Energy bounds for the spin-1 transverse-field Ising chain with silver-mean bonds

An infinite chain has spins Sₙ of length 1 (ħ = 1). A bond of type A adds −0.5 SˣₙSˣₙ₊₁ to H, and one of type B adds −SˣₙSˣₙ₊₁. Each site adds −1.5 Sᶻₙ. The letters are those of the infinite word that A → AAB, B → A generates. Bound the ground-state energy per site, e.

Bounds are rounded outwards (lower ones down, upper ones up). Gaps come from the printed bounds.

The word begins AABAABAAABAABAAABAABAABA. The letter counts transform by [[2, 1], [1, 0]], with leading eigenvalue 1 + √2, so A and B have frequencies √2/2 and (2 − √2)/2. Counting longer words in the substituted ones gives theirs likewise. Share each term equally among the windows of three spins that hold it. H is the sum of the windows' operators, so e is at least the mean of their lowest levels.

bonds | frequency | operator | lowest level
AA | −1 + √2 | −0.25 Sˣ₁Sˣ₂ − 0.25 Sˣ₂Sˣ₃ − 0.5 Sᶻ₁ − 0.5 Sᶻ₂ − 0.5 Sᶻ₃ | −1.5335
AB | (2 − √2)/2 | −0.25 Sˣ₁Sˣ₂ − 0.5 Sˣ₂Sˣ₃ − 0.5 Sᶻ₁ − 0.5 Sᶻ₂ − 0.5 Sᶻ₃ | −1.5903
BA | (2 − √2)/2 | −0.5 Sˣ₁Sˣ₂ − 0.25 Sˣ₂Sˣ₃ − 0.5 Sᶻ₁ − 0.5 Sᶻ₂ − 0.5 Sᶻ₃ | −1.5903

So e ≥ −1.5668.

On four spins equal shares give −1.5593. Shares may depend on the word, if they still add up along the chain. These optimized and rounded ones do better:

bonds | frequency | operator | lowest level
AAA | (−4 + 3√2)/2 | −0.1 Sˣ₁Sˣ₂ − 0.3 Sˣ₂Sˣ₃ − 0.1 Sˣ₃Sˣ₄ − 0.05 Sᶻ₁ − 0.7 Sᶻ₂ − 0.7 Sᶻ₃ − 0.05 Sᶻ₄ | −1.5242
AAB | (2 − √2)/2 | −0.1 Sˣ₁Sˣ₂ − 0.2 Sˣ₂Sˣ₃ − 0.15 Sˣ₃Sˣ₄ − 0.05 Sᶻ₁ − 0.65 Sᶻ₂ − 0.35 Sᶻ₃ − 0.1 Sᶻ₄ | −1.1792
ABA | (2 − √2)/2 | −0.2 Sˣ₁Sˣ₂ − 0.7 Sˣ₂Sˣ₃ − 0.2 Sˣ₃Sˣ₄ − 0.1 Sᶻ₁ − Sᶻ₂ − Sᶻ₃ − 0.1 Sᶻ₄ | −2.2912
BAA | (2 − √2)/2 | −0.15 Sˣ₁Sˣ₂ − 0.2 Sˣ₂Sˣ₃ − 0.1 Sˣ₃Sˣ₄ − 0.1 Sᶻ₁ − 0.35 Sᶻ₂ − 0.65 Sᶻ₃ − 0.05 Sᶻ₄ | −1.1792

So e ≥ −1.5468.

From above, cut the chain into blocks in symmetrized ground states, so that cut bonds average to zero. For example, open blocks have ground energies −3.021 for A, −3.087 for B, −6.065 for AAA, −6.134 for AAB and −6.136 for ABA. Optimized cuts give e ≤ −1.527 for blocks of up to 2 spins, −1.5356 for 4, −1.5384 for 6, −1.5395 for 8 and −1.5404 for 10. With up to six, the main blocks are ABAAB (27% of the spins), BAABA (26%) and BAAAB (17%). After 8 substitutions A and B become blocks of 1393 and 577 spins that tile the chain with the frequencies of A and B. On them, matrix-product states of bond dimension 16 have energies of at most −2149.43 and −890.24, so the mean energy over the mean length gives e ≤ −1.5430.

In the optimized lower bounds below, each window may pass to the next any operator on their common spins, which can beat the shares printed above. A gap is the distance to −1.5430, as a fraction of |e| ≈ 1.5430.

spins | words | equal shares | gap | optimized | gap | time
3 | 3 | −1.5668 | 1.5% | −1.5511 | 0.52% | 0.1 s
4 | 4 | −1.5593 | 1.1% | −1.5450 | 0.13% | 0.5 s

Hence −1.5450 ≤ e ≤ −1.5430. The lower bound comes from the optimized windows of four spins in this table, by a separate certificate that is not printed.